The best shape of cluster for the extended Hubbard model on the square lattice at n = 2/3

Spin-½ electrons move on an infinite two-dimensional lattice. The bond vectors, in the lattice basis, are (1,0), (0,1). Each site has four bonds.

  H = Σ_bonds [−t T_ij + V n_i n_j] + Σ_sites U d_i,

with T_ij = Σ_σ (c†_iσ c_jσ + h.c.), n_i = n_i↑ + n_i↓ and d_i = n_i↑ n_i↓. Here t = 1, V = 1 and U = 10. There are n = 2/3 electrons per site, and e is the ground-state energy per site.

Which of these clusters of five sites gives the highest lower bound on e? Sites are named by position, so 10 is the site at (1,0).
  (a) 00 01 02 10 12
  (b) 01 02 10 11 21
  (c) 01 10 11 12 21
  (d) 00 01 02 10 11

Bounds are rounded outwards (lower ones down, upper ones up). Gaps come from the printed numbers.

Averaging a ground state over the lattice's symmetries keeps its energy and gives equivalent terms equal means. So if a cluster operator h has the same total coefficient, for each type of term, as one cell of H − μ Σ n_i, then e − (2/3)μ = ⟨h⟩, which is at least the lowest level λ of h over all sectors of particle number and Sᶻ. Each bound has its own best μ, and a cluster's means refer to a mixture of the lowest states of h with the right density. A cell has two bonds, so with the sites numbered as listed, equal weights are:
cluster | bonds | shape | weight of a bond | of a site
(a) | 12 14 23 35 | path | 1/2 | 1/5
(b) | 12 14 34 45 | tree | 1/2 | 1/5
(c) | 13 23 34 35 | star | 1/2 | 1/5
(d) | 12 14 23 25 45 | 4-ring, one dangling site | 2/5 | 1/5

Upper bounds come from trial states. Uncorrelated sites, filled at random so as to minimize just the on-site terms, have energy 8/9. A Hartree–Fock state in a tripled cell (local spins up to 0.39, hardly any net spin, densities that differ by up to 0.48 on equivalent sites) gives e ≤ 0.0138. Separate strips holding 7/8 of the bonds, in matrix-product states of bond dimension 120, give e ≤ −0.0841. A gap is the distance from a lower bound to −0.0841, relative to the energy 8/9 + 0.0841 ≈ 0.9730 gained over the uncorrelated sites.

Each bound is at its best μ. N lists the particle numbers in one optimal mixture, with uncertified probabilities.
cluster | equal weights | optimized weights | gap | N | seconds
(a) | −1.1299 | −1.0245 | 97% | 3 (0.67), 4 (0.33) | 0.1
(b) | −1.0759 | −0.8466 | 78% | 3 (0.67), 4 (0.33) | 0.2
(c) | −0.8896 | −0.6340 | 57% | 2 (0.33), 4 (0.67) | 0.1
(d) | −0.8395 | −0.6802 | 61% | 3 (0.67), 4 (0.33) | 0.2

Cluster (c) is best after optimization, while with equal weights (d) is best. More bonds do not settle it: (d) has 5, against 4 in (c). Reweighting helps (c) most, by 0.2556.

The weights of (a), at μ = 2.97, round to
  h = −1.34(T_12 + T_23)/2 − 0.66(T_14 + T_35)/2 + 5.15(d_1 + d_3)/2 + 3.64 d_2 + 1.21(d_4 + d_5)/2 + 1.44(n_1 n_2 + n_2 n_3)/2 + 0.56(n_1 n_4 + n_3 n_5)/2 − 1.49(n_1 + n_3)/2 − 1.09 n_2 − 0.39(n_4 + n_5)/2.
With 0, 1, 2, … electrons the lowest levels are about 0.00, −1.91, −2.79, −3.005, −3.003, −2.58, −1.87, −0.58, 2.19, 6.19, 12.06. The proved minimum gives e ≥ −3.0050 + 2.97 × 2/3 = −1.0250. A separate certificate, not shown, has less rounded coefficients, and its own minimum over all particle numbers gives −1.0245.

The weights of (d), at μ = 4.14, round to
  h = −0.96(T_12 + T_25)/2 − 0.7(T_14 + T_45)/2 − 0.34 T_23 + 4.06(d_1 + d_5)/2 + 3.77 d_2 + 0.32 d_3 + 1.85 d_4 + 1.31(n_1 n_2 + n_2 n_5)/2 + 0.76(n_1 n_4 + n_4 n_5)/2 − 0.07 n_2 n_3 − 2.18(n_1 + n_5)/2 − 1.26 n_2 + 0.05 n_3 − 0.75 n_4.
The levels are about 0.00, −1.98, −3.27, −3.440, −3.444, −3.28, −2.72, −1.02, 1.22, 4.49, 9.72. The proved minimum gives e ≥ −3.4441 + 4.14 × 2/3 = −0.6841. A separate certificate with less rounded coefficients gives −0.6802.

For (c), at μ = 3.58, h is the sum over rows of the coefficient times the average of the operators.
operators | equal share | mean at equal shares (uncertified) | optimized coefficient, rounded
d_i, total 10:
  d_1, d_2, d_4, d_5 | 4/5 | 0.01 | 3.17
  d_3 | 1/5 | 0.04 | 6.83
n_i, total −3.58:
  n_1, n_2, n_4, n_5 | 4/5 | 0.72 | −1.66
  n_3 | 1/5 | 0.44 | −1.92
The terms that leave no choice add −2(T_13 + T_23 + T_34 + T_35)/4 + 2(n_1 n_3 + n_2 n_3 + n_3 n_4 + n_3 n_5)/4.
The levels are about 0.00, −2.42, −3.020, −2.995, −3.021, −2.88, −2.27, −1.70, −1.15, 1.80, 10.84. The proved minimum gives e ≥ −3.0209 + 3.58 × 2/3 ≥ −0.6343. A separate certificate with less rounded coefficients gives −0.6340. Equal weights let ⟨n_1⟩ exceed ⟨n_3⟩ by 0.28, and the optimum brings both to about 0.67.

The gap 0.5499 of (c) splits among the terms of H by the difference of their uncertified means:
term | coefficient per site | mean in the bound | in the best trial state | part of the gap
T_ij | −2 | 0.805 | 0.521 | 0.568
d_i | 10 | 0.026 | 0.017 | −0.090
n_i n_j | 2 | 0.357 | 0.393 | 0.072

Two shapes can share H, each adding its own λ. Pairing (c) with (a), (b) or (d) gains nothing at this precision.

Result: −0.6340 ≤ e ≤ −0.0841, a gap of 57%. The lower bound comes from the separate certificate for cluster (c). The best mean-field energy found, 0.0138, is too high by 0.0979 to 0.6478.

With U and V set to zero, the optimized bounds become (a) −2.3095, (b) −2.1340, (c) −1.8857 and (d) −1.9477, so the lead is unchanged.